Lowest energy at 3/2 flux quanta per cell in an oblique lattice with plane group p2

A spinless charge in the infinite plane has H = (−i∇ − A)² + V, with

V = −0.4 C₁ − 0.4 C₂
C₁ = cos x
C₂ = cos(x + y)

The coordinates are the phases bᵢ·r of the cell's reciprocal basis, so ∇² = ∂x² + 0.5∂x∂y + 2∂y², with energies in units of ħ²b₁²/2m. Reciprocal vectors G = (h, j) have integer entries, and |G|² = h² + 0.5hj + 2j². Lengths are in units of 1/b₁. The field B = curl A is uniform, and B times the cell's area is 2π × 3/2. Bound the bottom E₀ of the spectrum.

Bounds are rounded outwards (lower ones down, upper ones up) unless marked ≈, and the factors exp(−X/2) and √(1 − exp(−X)) below are rounded up. Percentages come from the printed numbers.

The cell's area is 4π²/√1.9375, so B ≈ 0.3323015, and without V the Landau levels are (2n + 1)B. Term by term, V ≥ v = −(0.4×1 + 0.4×1) = −0.8. Hence E₀ ≥ B + v ≥ −0.468. By the diamagnetic inequality, E₀ is also at least its value with no field, which plane waves put above −0.099. To mix the two, let K = (−i∇ − A)² ≥ B and write H = 0.5K + (0.5K + V). The bracket is at least the bottom of −0.5∇² + V, which plane waves put above −0.180. So E₀ ≥ 0.5B − 0.180 ≥ −0.014, better than either.

Let P project on the lowest Landau level. It turns a wave exp(iG·r) into exp(−X/2) times a unitary, with X = |G|²/2B. These are the waves of V and V²:

wave | G² | sum of coefficients' sizes ≤ | X | exp(−X/2) ≤
C₁ | 1 | 1 | 1.5047 | 0.472
C₂ | 3.5 | 1 | 5.27 | 0.072
C₃ = cos y | 2 | 1 | 3.01 | 0.223
C₄ = cos 2x | 4 | 1 | 6.02 | 0.050
C₅ = cos(2x + y) | 7 | 1 | 10.5 | 0.006
C₆ = cos(2x + 2y) | 14 | 1 | 21.1 | 0.001

So ‖PVP‖ ≤ 0.4×0.472 + 0.4×0.072 = 0.2176. Each wave leaks out of the level with amplitude √(1 − exp(−X)), so the squared coupling to higher levels is at most (0.4×0.882 + 0.4×0.998)² ≤ 0.566. It's also at most ‖PV²P‖, and
V² = 0.16 + 0.16 C₃ + 0.08 C₄ + 0.16 C₅ + 0.08 C₆
makes that at most 0.16 + 0.16×0.223 + 0.08×0.05 + 0.16×0.006 + 0.08×0.001 ≤ 0.201. The two blocks of H are at least B − 0.2176 ≥ 0.1147 and 3B + v ≥ 0.1969. The 2×2 matrix with that diagonal and squared coupling 0.201 gives E₀ ≥ −0.295, which is no improvement. From above, the level's Gaussian state damps each wave by exp(−X). Centred at (0, 0)π, where C₁ ≈ 1.00 and C₂ ≈ 1.00, it gives E₀ ≤ 0.242.

The unitaries for (1, 0) and (0, 1) commute up to exp(±2πi × 2/3), so they reduce to 3×3 clock and shift matrices, times phases exp(iθ₁) and exp(iθ₂). Now let P keep N levels. At each θ, Ritz's method gives an upper bound. Any E < (2N + 1)B + v is a lower one if no eigenvalue falls below it on subtracting [PV²P − (PVP)²]/[(2N + 1)B + v − E] (Schur). The best state's energy is stationary in θ, so a grid of half-spacing δ misses it by at most ½Σ|V(G)|(|h| + |j|)²δ² ≈ 1.00δ², an allowance that the lower bounds include.

N | (2N + 1)B + v | E₀ ≥ | E₀ ≤ | width/(B − E₀) | allowance for θ | time
1 | 0.20 | −0.202 | 0.143 | 141% | 0.0034 | 0.3 s
2 | 0.86 | −0.011 | 0.141 | 62% | 0.0034 | 0.2 s
4 | 2.19 | 0.071 | 0.109 | 16% | 0.00038 | 0.9 s
8 | 4.85 | 0.0868 | 0.0906 | 1.6% | 4.2×10⁻⁵ | 3.4 s
20 | 12.82 | 0.087707 | 0.087760 | 0.022% | 4.2×10⁻⁵ | 9.3 s

So 0.087707 ≤ E₀ ≤ 0.087760, and the lattice lowers the energy by between 0.244541 and 0.244595. The lowest level's upper bound alone finds 77% of the proved 0.244541. At other fields:

flux quanta | B | E₀ | B − E₀
0 | 0 | [−0.099, −0.098] | [0.098, 0.099]
1 | 0.2215 | [0.017, 0.018] | [0.203, 0.205]
3/2 | 0.3323015 | [0.087707, 0.087760] | [0.244541, 0.244595]
4 | 0.8861 | [0.516, 0.517] | [0.369, 0.371]